Two electrons in BeH₄⁶⁺, with neighbouring nuclei 0.8 bohr apart

Nuclei of charges 4, 1, 1, 1 and 1 are fixed with the last four 0.8 bohr from the first, along ±x and ±y. In atomic units and in the continuum, an electron has h = −∇²/2 − Σ Zₖ/rₖ. Bound the lowest level E of H = h₁ + h₂ + 1/r₁₂.

Final and intermediate bounds are rounded outwards (lower ones down, upper ones up). Gaps come from the printed bounds.

1. The united atom. Sharing the kinetic energy and the repulsion as 1/2, 1/8, 1/8, 1/8, 1/8 makes H an average of ions of charge 8. Their bare ground state has ⟨r₁₂⟩ = 35/128, so Bazley's projection gives E ≥ −64 + min(128/35, 24) = −2112/35 ≥ −60.35.

2. The two lowest levels e₁ and e₂ of h. With K = (κ² − ∇²)/2, each 1/rₖ is K/κ on e^(−κrₖ) and at most K/(2κ) on its K-orthogonal complement (Coulomb Sturmians). In K's inner product their normalized overlap is S = (1 + κd)e^(−κd) at distance d. So h's nth level is at least −κ²/2 if Σ Zₖ + λₙ ≤ 2κ, where λₙ is the nth largest eigenvalue of SₖₗZₗ.
At κ = 6.02, S is at most 0.0472 (d = 0.8), 0.0087 (d = 0.8√2) and 0.0007 (d = 1.6), and λ₁ is at most the largest row sum with the weights 1, 0.063, 0.063, 0.063, 0.063:
nucleus 1: 4 + 0.252·0.0472 ≤ 4.012
nuclei 2, 3, 4 and 5: 1 + (4·0.0472 + 0.126·0.0087 + 0.063·0.0007)/0.063 ≤ 4.015
As 8 + 4.015 ≤ 2·6.02, e₁ ≥ −6.02²/2 ≥ −18.13.
At κ = 4.54, S, rounded up by less than 0.001, is 0.123, 0.037 and 0.006, and by interlacing λ₂ is at most the largest absolute row sum after removing nucleus 1:
nuclei 2, 3, 4 and 5: 1 + 2·0.037 + 0.006 = 1.08
As 8 + 1.08 ≤ 2·4.54, e₂ ≥ −10.31. Without repulsion, E ≥ −2·18.13 = −36.26.

3. Projecting on the unknown orbital. With Δ = e₂ − e₁, the dipole sum rule limits each coordinate's variance in h's ground state to 1/(2Δ), so ⟨r₁₂⟩ ≤ √(3/Δ) for two electrons in it. Bazley's bound 2e₁ + min(√(Δ/3), Δ) rises with both levels, so their lower bounds may stand in.
E ≥ −2·18.13 + min(√(7.82/3), 7.82) ≥ −34.65.

4. A trial state. Put both electrons in e^(−s) at nucleus 1, with s = 3.8r. Its kinetic energy is (1/2)·3.8², its self-repulsion is (5/8)·3.8, and its potential is 3.8·v(s), with v = 1/s − (1/s + 1)e^(−2s).
Charge 4 at the centre: v = 1.
Charge 4 at distance 0.8: s = 3.04 and v ≥ 0.32590.
So E ≤ 3.8² − 7.6·(4 + 4·0.32590) + (5/8)·3.8 ≤ −23.49.

Result: −34.65 ≤ E ≤ −23.49. Relative to the trial state's total binding, 23.49, the gaps are 157% (united atom), 54.4% (no repulsion) and 47.5% (sum rule). A Gaussian basis gives e₁ ≈ −12.99 and e₂ ≈ −6.34 (uncertified), with which step 3 would give −24.49.